Rotating before bounding: five Pauli strings on two qubits

Each site has a spin ½ with Pauli matrices X, Y, Z, and a string is a product of these. Enclose the lowest eigenvalue E₀ of
  (a) H = 3Z₁X₂ + Y₁X₂ + 3X₁Z₂ − Z₁Z₂ + 2X₁Y₂
  (b) H = −2Z₁X₂ + Y₁X₂ + X₁Z₂ − Z₁Z₂ + X₁Y₂
  (c) H = Z₁X₂ − Y₁X₂ + 2X₁Z₂ − Z₁Z₂ − 2X₁Y₂

Bounds, including intermediate ones, are rounded outwards (lower ones down, upper ones up). Percentages come from the rounded numbers as printed.

(a) A sum Σ aP of mutually anticommuting strings squares to Σ a², so it is at least −√(Σ a²). Splitting the terms into such groups,
  3Z₁X₂ + Y₁X₂ ≥ −√(9 + 1) = −√10
  3X₁Z₂ + 2X₁Y₂ ≥ −√(9 + 4) = −√13
  −Z₁Z₂ ≥ −1
and E₀ ≥ −1 − √10 − √13 ≥ −7.7679.

A unitary U = exp(iθG/2) keeps the spectrum but changes this bound, so G and θ can be chosen to improve it. A string P that anticommutes with G becomes U†PU = cP + i·sPG, where c = cos θ and s = sin θ. G = X₁ with c = 0.96, s = 0.28 sends
  3Z₁X₂ → 2.88Z₁X₂ − 0.84Y₁X₂, Y₁X₂ → 0.96Y₁X₂ + 0.28Z₁X₂, −Z₁Z₂ → −0.96Z₁Z₂ + 0.28Y₁Z₂
and gives H′ = 3.16Z₁X₂ + 0.12Y₁X₂ + 3X₁Z₂ − 0.96Z₁Z₂ + 0.28Y₁Z₂ + 2X₁Y₂.

Grouping again,
  3.16Z₁X₂ − 0.96Z₁Z₂ ≥ −3.303
  0.12Y₁X₂ + 0.28Y₁Z₂ ≥ −0.305
  3X₁Z₂ + 2X₁Y₂ ≥ −3.606
so E₀ ≥ −7.214.

For an upper bound, use the original H and take the state (unnormalized, with Z = 1 on ↑):
  5|↑↑⟩ + (−3 − i)|↑↓⟩ + (−3 − 2i)|↓↑⟩ + (−3 − 4i)|↓↓⟩ on sites 1 and 2, with ⟨X₁Y₂⟩ = −46/73, ⟨X₁Z₂⟩ = −56/73, ⟨Y₁X₂⟩ = −34/73, ⟨Z₁X₂⟩ = −64/73, ⟨Z₁Z₂⟩ = 27/73
This gives ⟨H⟩ = 3·(−64/73) − 34/73 + 3·(−56/73) − 27/73 + 2·(−46/73) = −513/73 ≤ −7.0273.

Hence −7.214 ≤ E₀ ≤ −7.0273, a gap of 2.7% of the trial energy's depth below the spectrum's mean (at 0). Numerically (uncertified) E₀ ≈ −7.0389, so the lower bound has 94% of the slack.

(b) Grouping the terms,
  −2Z₁X₂ + Y₁X₂ ≥ −√(4 + 1) = −√5
  X₁Z₂ − Z₁Z₂ ≥ −√(1 + 1) = −√2
  X₁Y₂ ≥ −1
and E₀ ≥ −1 − √2 − √5 ≥ −4.6503.

G = Y₂ with c = 0.96, s = 0.28 sends
  −2Z₁X₂ → −1.92Z₁X₂ + 0.56Z₁Z₂, Y₁X₂ → 0.96Y₁X₂ − 0.28Y₁Z₂, X₁Z₂ → 0.96X₁Z₂ + 0.28X₁X₂, −Z₁Z₂ → −0.96Z₁Z₂ − 0.28Z₁X₂
and gives H′ = −2.2Z₁X₂ − 0.4Z₁Z₂ + 0.96Y₁X₂ − 0.28Y₁Z₂ + 0.96X₁Z₂ + 0.28X₁X₂ + X₁Y₂.
G = X₂ with c = 0.6, s = −0.8 sends
  −0.4Z₁Z₂ → −0.24Z₁Z₂ − 0.32Z₁Y₂, −0.28Y₁Z₂ → −0.168Y₁Z₂ − 0.224Y₁Y₂, 0.96X₁Z₂ → 0.576X₁Z₂ + 0.768X₁Y₂, X₁Y₂ → 0.6X₁Y₂ − 0.8X₁Z₂
and gives H″ = −2.2Z₁X₂ − 0.24Z₁Z₂ − 0.32Z₁Y₂ + 0.96Y₁X₂ − 0.168Y₁Z₂ − 0.224Y₁Y₂ − 0.224X₁Z₂ + 1.368X₁Y₂ + 0.28X₁X₂.

Grouping again,
  0.28X₁X₂ − 2.2Z₁X₂ + 0.96Y₁X₂ ≥ −2.417
  −0.224X₁Z₂ − 0.24Z₁Z₂ − 0.168Y₁Z₂ ≥ −0.369
  1.368X₁Y₂ − 0.32Z₁Y₂ − 0.224Y₁Y₂ ≥ −1.423
so E₀ ≥ −4.209.

For an upper bound, use the original H and take the state:
  5|↑↑⟩ + (2 − i)|↑↓⟩ + (−2 + 2i)|↓↑⟩ + (2 − 5i)|↓↓⟩ on sites 1 and 2, with ⟨X₁Y₂⟩ = −54/67, ⟨X₁Z₂⟩ = −38/67, ⟨Y₁X₂⟩ = −46/67, ⟨Z₁X₂⟩ = 48/67, ⟨Z₁Z₂⟩ = 41/67
This gives ⟨H⟩ = −2·(48/67) − 46/67 − 38/67 − 41/67 − 54/67 = −275/67 ≤ −4.1044.

Hence −4.209 ≤ E₀ ≤ −4.1044, a gap of 2.5% of the trial energy's depth below the spectrum's mean (at 0). Numerically E₀ ≈ −4.1230, so the lower bound has 82% of the slack.

(c) Grouping the terms,
  Z₁X₂ − Y₁X₂ ≥ −√(1 + 1) = −√2
  2X₁Z₂ − 2X₁Y₂ ≥ −√(4 + 4) = −2√2
  −Z₁Z₂ ≥ −1
and E₀ ≥ −1 − 3√2 ≥ −5.2427.

G = Y₁ with c = 0.96, s = −0.28 sends
  Z₁X₂ → 0.96Z₁X₂ − 0.28X₁X₂, 2X₁Z₂ → 1.92X₁Z₂ + 0.56Z₁Z₂, −Z₁Z₂ → −0.96Z₁Z₂ + 0.28X₁Z₂, −2X₁Y₂ → −1.92X₁Y₂ − 0.56Z₁Y₂
and gives H′ = 0.96Z₁X₂ − 0.28X₁X₂ − Y₁X₂ + 2.2X₁Z₂ − 0.4Z₁Z₂ − 1.92X₁Y₂ − 0.56Z₁Y₂.
G = X₁ with c = 0.6, s = 0.8 sends
  0.96Z₁X₂ → 0.576Z₁X₂ − 0.768Y₁X₂, −Y₁X₂ → −0.6Y₁X₂ − 0.8Z₁X₂, −0.4Z₁Z₂ → −0.24Z₁Z₂ + 0.32Y₁Z₂, −0.56Z₁Y₂ → −0.336Z₁Y₂ + 0.448Y₁Y₂
and gives H″ = −0.224Z₁X₂ − 1.368Y₁X₂ − 0.28X₁X₂ + 2.2X₁Z₂ − 0.24Z₁Z₂ + 0.32Y₁Z₂ − 1.92X₁Y₂ − 0.336Z₁Y₂ + 0.448Y₁Y₂.

Grouping again,
  −0.28X₁X₂ + 2.2X₁Z₂ − 1.92X₁Y₂ ≥ −2.934
  −0.224Z₁X₂ − 0.24Z₁Z₂ − 0.336Z₁Y₂ ≥ −0.47
  −1.368Y₁X₂ + 0.32Y₁Z₂ + 0.448Y₁Y₂ ≥ −1.475
so E₀ ≥ −4.879.

For an upper bound, use the original H and start from the state with Y₁X₂ = 1, X₁Z₂ = −1. Apply U in turn for
  G = Y₁, c₁ = 3/5, s₁ = −4/5
  G = X₁, c₂ = 15/17, s₂ = 8/17
Only products of the fixed strings have nonzero means in the starting state, so ⟨Z₁X₂⟩ = −s₂ = −8/17, ⟨Y₁X₂⟩ = c₂ = 15/17, ⟨X₁Z₂⟩ = −c₁ = −3/5, ⟨Z₁Z₂⟩ = −s₁c₂ = 12/17, ⟨X₁Y₂⟩ = −s₁ = 4/5. This gives ⟨H⟩ = −8/17 − 15/17 + 2·(−3/5) − 12/17 − 2·(4/5) = −413/85 ≤ −4.8588.

Hence −4.879 ≤ E₀ ≤ −4.8588, a gap of 0.42% of the trial energy's depth below the spectrum's mean (at 0). Numerically E₀ ≈ −4.8709, so the upper bound has 60% of the slack.